Seven quantum particles joined as a network of 9 bonds: bounds from springs

Seven distinguishable particles of mass 1 move in the two-dimensional continuum at zero total momentum. They are bonded along 15, 16, 23, 24, 25, 34, 35, 47, 56, and H = Σpᵢ²/2mᵢ + Σ_bonds v(r), with ħ = 1. Bound the ground-state energy E for v = √r and v = r^(3/2).

Bounds are rounded outwards (lower ones down, upper ones up), and the constants in their formulas in the safe direction; error margins can move even an exact value by one in its last digit. Percentages come from the printed numbers.

If the kinetic energy is at least Σap², with each p conjugate to its bond, then E is at least the sum of the lowest levels e(a) of ap² + v. The naive split divides each particle's 1/2m equally among its bonds. Any springs kr²/2 on the bonds give a split that wastes nothing: if their ground state has ⟨r²⟩ = D on a bond, then a = kD²/2 and p = Σₗ⟨rₗ·r⟩pₗ/⟨r²⟩ (optimized Hall–Post). In the tables D, a and e are rounded down in turn, and sums count each bond of a row. For k = 1 the normal modes' z = ω² solve (z − 3)(z − 4)(z⁴ − 11z³ + 38z² − 44z + 14) = 0, and are 0.514, 1.34, 3, 3.84, 4, 5.31, so Σω = ΣD ≈ 9.87.
bonds | naive a | D | a
15, 56 | 1/4 + 1/8 = 3/8 | 1.093351 | 0.597708
16 | 1/4 + 1/4 = 1/2 | 1.154700 | 0.666666
23 | 1/6 + 1/6 = 1/3 | 0.999999 | 0.499999
24, 34 | 1/6 + 1/6 = 1/3 | 1.063289 | 0.565291
25, 35 | 1/6 + 1/8 = 7/24 | 1.037247 | 0.537940
47 | 1/6 + 1/2 = 2/3 | 1.326209 | 0.879415

For v = √r, scaling gives e(a) ≥ 1.51575 a^(1/5). The best springs obey k ∝ 1/D^(3/4), solved by iteration (0.06 s) and rounded.
bond | naive e | e at k = 1 | tuned k | D | a | e
15 (×2) | 1.245 | 1.36749 | 0.91 | 1.14969 | 0.60141 | 1.36918
16 | 1.319 | 1.39768 | 0.86 | 1.23325 | 0.65398 | 1.39232
23 | 1.216 | 1.31953 | 1 | 1.01144 | 0.51150 | 1.32555
24 (×2) | 1.216 | 1.35232 | 0.94 | 1.09653 | 0.56511 | 1.35224
25 (×2) | 1.184 | 1.33898 | 0.97 | 1.05485 | 0.53966 | 1.33983
47 | 1.397 | 1.47729 | 0.73 | 1.53900 | 0.86451 | 1.47225
Summing over bonds gives E ≥ 11.222 (naive), 12.31208 (k = 1) and 12.31262 (tuned k). Parabolas α + 0.325 kr²/2 that touch v lie above it, so envelope theory gives Σα + Σω ≤ 8.042 + 9.396 × √0.325, and E ≤ 13.399. A Gaussian with variances sD has ⟨H⟩ ≤ 2.3490/s + 10.041 s^(1/4), so E ≤ 12.386 at s = 0.948. Write it as exp(−ρ²/4s). Any function of this hyperradius ρ sees at most −0.78300∇² + 5.4810 √ρ in 12 dimensions, the operator that reproduces those terms, so E ≤ 12.369.
Thus 12.31262 ≤ E ≤ 12.369. Relative to the best upper bound, the three splits fall short by 9.3%, 0.46% and 0.46%, and the envelope misses by 8.3%. Tuning the springs closes under 1% of the gap left at k = 1.

For v = r^(3/2), scaling gives e(a) ≥ 1.88446 a^(3/7). The best springs obey k ∝ 1/D^(1/4), solved by iteration (0.05 s) and rounded.
bond | naive e | e at k = 1 | tuned k | D | a | e
15 (×2) | 1.237 | 1.511459 | 0.98 | 1.106142 | 0.599539 | 1.513442
16 | 1.400 | 1.583868 | 0.96 | 1.174440 | 0.662068 | 1.579177
23 | 1.176 | 1.400147 | 1 | 1.003771 | 0.503778 | 1.404672
24 (×2) | 1.176 | 1.475767 | 0.98 | 1.073676 | 0.564862 | 1.475286
25 (×2) | 1.111 | 1.444731 | 0.99 | 1.042656 | 0.538130 | 1.444950
47 | 1.583 | 1.783487 | 0.92 | 1.379778 | 0.875742 | 1.780291
Summing over bonds gives E ≥ 11.207 (naive), 13.631416 (k = 1) and 13.631496 (tuned k). Parabolas α + 1.59 kr²/2 that touch v lie above it, so envelope theory gives Σα + Σω ≤ 2.042 + 9.738 × √1.59, and E ≤ 14.322. A Gaussian with variances sD has ⟨H⟩ ≤ 2.43439/s + 15.0463 s^(3/4), so E ≤ 13.646 at s = 0.416. Functions of its hyperradius see at most −0.811464∇² + 2.36990 ρ^(3/2) in 12 dimensions, so E ≤ 13.643.
Thus 13.631496 ≤ E ≤ 13.643. Relative to the best upper bound, the three splits fall short by 18%, 0.085% and 0.084%, and the envelope misses by 5.0%. Tuning the springs closes under 1% of the gap left at k = 1.